Certifying the spin gap of a seven-site cluster with 15 bonds in the Hubbard model

The seven sites have one orbital each, and the 15 bonds are 1–2–…–7, 1–4, 1–6, 2–5, 2–7, 3–5, 3–6, 3–7, 4–7 and 5–7. The Hamiltonian is H = −t Σ hᵢⱼ + Σ εᵢnᵢ + U Σ nᵢ↑nᵢ↓, where hᵢⱼ = Σσ (c†ᵢσ cⱼσ + h.c.) hops along a bond. Here t = 1 and U = 8, so energies are in units of t. The site energy εᵢ is −3 on sites 3, 5 and 7, and 0 elsewhere.

For four electrons in this finite lattice model, E(S) is the lowest energy with total spin S. Which spin lies lowest, and by how much?

Bounds are rounded outwards (lower ones down, upper ones up). Gaps and percentages come from the rounded numbers.

The one-electron levels are −6.492, −2 (twice), −0.947, 0 (twice) and 2.440, so four free electrons leave an open shell, with two in the two orbitals at −2.

S | multiplets | free electrons | E(S) ≤ (numerical eigenvector)
0 | 196 | −16.98 | −13.842
1 | 210 | −16.98 | −13.633
2 | 35 | −11.44 | −11.439

The trial states suggest Δ = E(1) − E(0) ≈ 0.209, but a positive lower bound on Δ needs a lower bound on E(1) above −13.842. We minimize ⟨H⟩ over moments for which ⟨A†B⟩ is a positive semidefinite matrix, and verify the dual solution in interval arithmetic. The sector enters as ⟨A†Z⟩ = 0 for Z = Σnᵢ − 4 and the total Sᶻ − S and S⁺, which annihilate a multiplet's top state. Operators that lead to an impossible sector are set to annihilate the state. Moments are averaged over the 36 permutations of the sites that preserve H. Rung 0 draws A and B from 1, cᵢσ, nᵢ, nᵢ↑nᵢ↓, cᵢ↑cᵢ↓ and the spins Sᵢ, and each later rung adds a family, all together with adjoints, spin-rotated images and i ↔ j.

rung | added | moments | seconds | E(0) ≥ | E(1) ≥ | Δ ≥ | Δ ≤
0 | – | 39 and 68 | 0.06 | −16.364 | −16.364 | −2.522 | 2.731
1 | nᵢ↓cᵢ↑ on the 7 sites | 52 and 94 | 0.08 | −14.918 | −14.065 | −0.223 | 1.285
2 | Sᶻᵢcⱼ↑ + S⁻ᵢcⱼ↓ on the 15 bonds | 103 and 206 | 0.3 | −13.936 | −13.739 | 0.103 | 0.303
3 | Sᶻᵢcₖ↑ + S⁻ᵢcₖ↓ on the 6 pairs i, k two bonds apart | 135 and 287 | 0.6 | −13.901 | −13.690 | 0.152 | 0.268
4 | S⁺ᵢcⱼ↓ on the 15 bonds | 135 and 402 | 1.5 | −13.894 | −13.640 | 0.202 | 0.261
5 | Sᶻᵢ(nⱼ↓ − ½)cⱼ↑ + S⁻ᵢ(nⱼ↑ − ½)cⱼ↓ on the 15 bonds | 219 and 618 | 3.2 | −13.877 | −13.637 | 0.205 | 0.244
6 | nᵢcⱼ↑ on the 15 bonds | 317 and 858 | 8.4 | −13.866 | −13.635 | 0.207 | 0.233
7 | c†ᵢσ cⱼσ′ and cᵢσ cⱼσ′ on the 15 bonds | 339 and 901 | 19 | −13.864 | −13.634 | 0.208 | 0.231

Rung 2 is the first to prove Δ > 0, and the last bracket is 11% as wide as the expected gap. For the other spins, a certified diagonalization gives E(2) ≥ −11.440. So the ground state is a singlet, and these bounds put every other spin at least 0.208 higher. Here the sectors are small enough for verified Cholesky factorizations of H − E. With the numerical eigenvectors they give −13.8428 ≤ E(0) ≤ −13.8427 and −13.6333 ≤ E(1) ≤ −13.6332, so 0.2094 ≤ Δ ≤ 0.2096. The differences of each rung's two lower bounds, 0.853, 0.197, 0.211, 0.254, 0.240, 0.231 and 0.230 from rung 1 on, are only estimates. At rung 7, a rotation-invariant mixture with only ⟨S²⟩ ≥ 2 has 339 moments and gives E(1) ≥ −13.672, a loss of 0.038. Keeping Sᶻ = 1 but dropping the condition on S⁺ gives −13.635, a loss of 0.001.

Some uncertified moments at rung 7, beside the symmetry-averaged trial states', are:

moment | S = 0, optimum | S = 0, trial | S = 1, optimum | S = 1, trial
⟨Sᶻ₁⟩ | 0.000 | 0.000 | 0.356 | 0.357
⟨Sᶻ₂⟩ | 0.000 | 0.000 | 0.023 | 0.023
⟨Sᶻ₃⟩ | 0.000 | 0.000 | 0.192 | 0.192
⟨h₁₂⟩ | 0.512 | 0.520 | 0.517 | 0.517
⟨h₂₃⟩ | 0.444 | 0.440 | 0.421 | 0.421
⟨h₃₅⟩ | 0.378 | 0.374 | 0.493 | 0.494
electrons per orbital at −2.000 | 0.728 | 0.728 | 0.624 | 0.624
electrons per orbital at −0.947 | 0.781 | 0.792 | 0.979 | 0.980
electrons per orbital at 0.000 | 0.006 | 0.005 | 0.008 | 0.008
electrons per orbital at 2.440 | 0.010 | 0.010 | 0.020 | 0.020

For other values of U the first rungs give these lower bounds on Δ.

U | E(0) ≤ | E(1) ≤ | difference | rung 1 | rung 2 | rung 3 | rung 4 | rung 5 | rung 6 | rung 7
−8 | −30.116 | −23.957 | 6.159 | 6.126 | 6.146 | 6.154 | 6.158 | 6.158 | 6.158 | 6.158
−2 | −19.944 | −18.572 | 1.372 | 1.364 | 1.368 | 1.370 | 1.371 | 1.371 | 1.371 | 1.371
1 | −16.007 | −16.265 | −0.258 | −0.263 | −0.261 | −0.259 | −0.259 | −0.259 | −0.259 | −0.259
2 | −15.332 | −15.611 | −0.279 | −0.302 | −0.289 | −0.281 | −0.280 | −0.280 | −0.280 | −0.280
4 | −14.597 | −14.543 | 0.054 | −0.127 | −0.019 | 0.038 | 0.053 | 0.053 | 0.053 | 0.053
16 | −13.217 | −13.022 | 0.195 | −0.413 | 0.068 | 0.119 | 0.188 | 0.191 | 0.193 | 0.193